Replacing an exponential by a rational function for a Yukawa well in three dimensions

(a) A particle in three dimensions has H = −∇² + V with V = 2r − 20e^(−r)/r (ħ²/2m = 1). E₀ is its lowest energy with angular momentum ℓ = 1. Enclose E₀ using only rational arithmetic for the lower bound.
(b) As in (a), with V = 2r − 36e^(−r)/r.
(c) As in (a), with V = 2r − 60e^(−r)/r.

Bounds are rounded outwards (lower ones down, upper ones up). Gaps and percentages come from the rounded numbers as printed.

(a) Writing ψ = rYf(r), with Y a spherical harmonic, makes f a radial function in 5 dimensions, with ∇²f = f″ + 4f′/r and weight r⁴.

For real W(r), integrating ‖f′ + Wf‖² by parts gives H = A†A + U, with A = d/dr + W and U = V + div W − W², where div W = W′ + 4W/r (it is enough to treat f that vanish near r = 0). As A†A ≥ 0, E₀ ≥ inf U, and a number lies under U if the difference can be written with no negative term. Cutting the series of e^r makes the well deeper, so V may be replaced by a rational function under it.

With V ≥ 2r − 20/(r + r²) and W = (4r + 5)/(r + 1),
  div W − W² = −2(8r³ + 12r² − 5r − 10)/(r(r + 1)²)
  (r + 1)²(U + 53/5) = 2r³ − 7r²/5 − 4r/5 + 3/5 = (r − 2/3)²(2r + 19/15) + 1/27 ≥ 0
so E₀ ≥ −53/5 = −10.6.

With V ≥ 2r − 20/(r + r² + r³/2) and W = 3(13r + 17)/(10(r + 1)),
  div W − W² = −3(507r³ + 806r² − 293r − 680)/(100r(r + 1)²)
  r(r + 1)²(r² + 2r + 2)(U + 26/3) = 2r⁶ + 437r⁵/300 − 89r⁴/15 + 803r³/300 + 281r²/50 − 643r/150 + 4/5 = (r − 2/5)²[(r − 1)²(2r² + 625r/96 + 5) + 15r²/16 + 163r/96] + 437r⁵/800 + 503r⁴/600 ≥ 0
so E₀ ≥ −26/3 > −8.67.

Upper bound. With the true V, f = e^(−ar) has ⟨H⟩ = a² + 5/a − 10a(2a/(2a + 1))⁴, least near a = 4.74. For a = 14/3, E₀ ≤ 196/9 + 15/14 − (140/3)(28/31)⁴ < −8.21.

So −8.67 ≤ E₀ ≤ −8.21, a gap of 2.1% of the kinetic energy (22.4). Numerically (uncertified) E₀ ≈ −8.223. On the same scale the lower bounds −10.60 and −8.67 miss it by 11% and 2.0%, and the upper by 0.058%.

(b) With V ≥ 2r − 36/(r + r²) and W = 3(5r + 6)/(2(r + 1)),
  div W − W² = −3(75r³ + 140r² + 22r − 48)/(4r(r + 1)²)
  (r + 1)²(U + 105/2) = 2r³ + r²/4 + 2r ≥ 0
so E₀ ≥ −105/2 = −52.5.

With V ≥ 2r − 36/(r + r² + r³/2) and W = 38(5r + 6)/(25(r + 1)),
  div W − W² = −38(950r³ + 1780r² + 293r − 600)/(625r(r + 1)²)
  r(r + 1)²(r² + 2r + 2)(U + 991/20) = 2r⁶ − 21r⁵/100 − 1443r⁴/125 + 22669r³/2500 + 17129r²/1250 − 9461r/1250 + 24/25 = (r − 1/4)²[r(r − 3/2)²(2r + 679/100) + (8987/2500)(r − 2)² + 8809r/10000 + 613/625] + 2503r⁴/2500 + 44057r³/40000 ≥ 0
so E₀ ≥ −991/20 = −49.55.

Upper bound. With the true V, f = e^(−ar) has ⟨H⟩ = a² + 5/a − 18a(2a/(2a + 1))⁴, least near a = 8.80. For a = 35/4, E₀ ≤ 1225/16 + 4/7 − (315/2)(35/37)⁴ < −48.975.

So −49.550 ≤ E₀ ≤ −48.975, a gap of 0.74% of the kinetic energy (77.4). Numerically (uncertified) E₀ ≈ −48.9837. On the same scale the lower bounds −52.500 and −49.550 miss it by 4.5% and 0.73%, and the upper by 0.011%.

(c) With V ≥ 2r − 60/(r + r²) and W = 5(8r + 9)/(3(r + 1)),
  div W − W² = −20(80r³ + 156r² + 51r − 27)/(9r(r + 1)²)
  (r + 1)²(U + 520/3) = 2r³ − 4r²/9 + 2r = 2r(r − 1)² + 32r²/9 ≥ 0
so E₀ ≥ −520/3 > −173.34.

With V ≥ 2r − 60/(r + r² + r³/2) and W = 30(r + 1)/(r² + 2r + 2),
  div W − W² = −30(27r³ + 50r² + 14r − 8)/(r(r² + 2r + 2)²)
  (r² + 2r + 2)²(U + 2047/12) = 2r⁵ + 2143r⁴/12 + 2095r³/3 + 1712r²/3 − 742r/3 + 67/3 = (r − 1/6)²(2r³ + 717r²/4 + 744r + 804) + 505r³/36 + 155r²/16 ≥ 0
so E₀ ≥ −2047/12 > −170.59.

Upper bound. With the true V, f = e^(−ar) has ⟨H⟩ = a² + 5/a − 30a(2a/(2a + 1))⁴, least near a = 14.9. For a = 15, E₀ ≤ 225 + 1/3 − 450(30/31)⁴ < −169.35.

So −170.59 ≤ E₀ ≤ −169.35, a gap of 0.56% of the kinetic energy (221). Numerically (uncertified) E₀ ≈ −169.374. On the same scale the lower bounds −173.34 and −170.59 miss it by 1.8% and 0.55%, and the upper by 0.011%.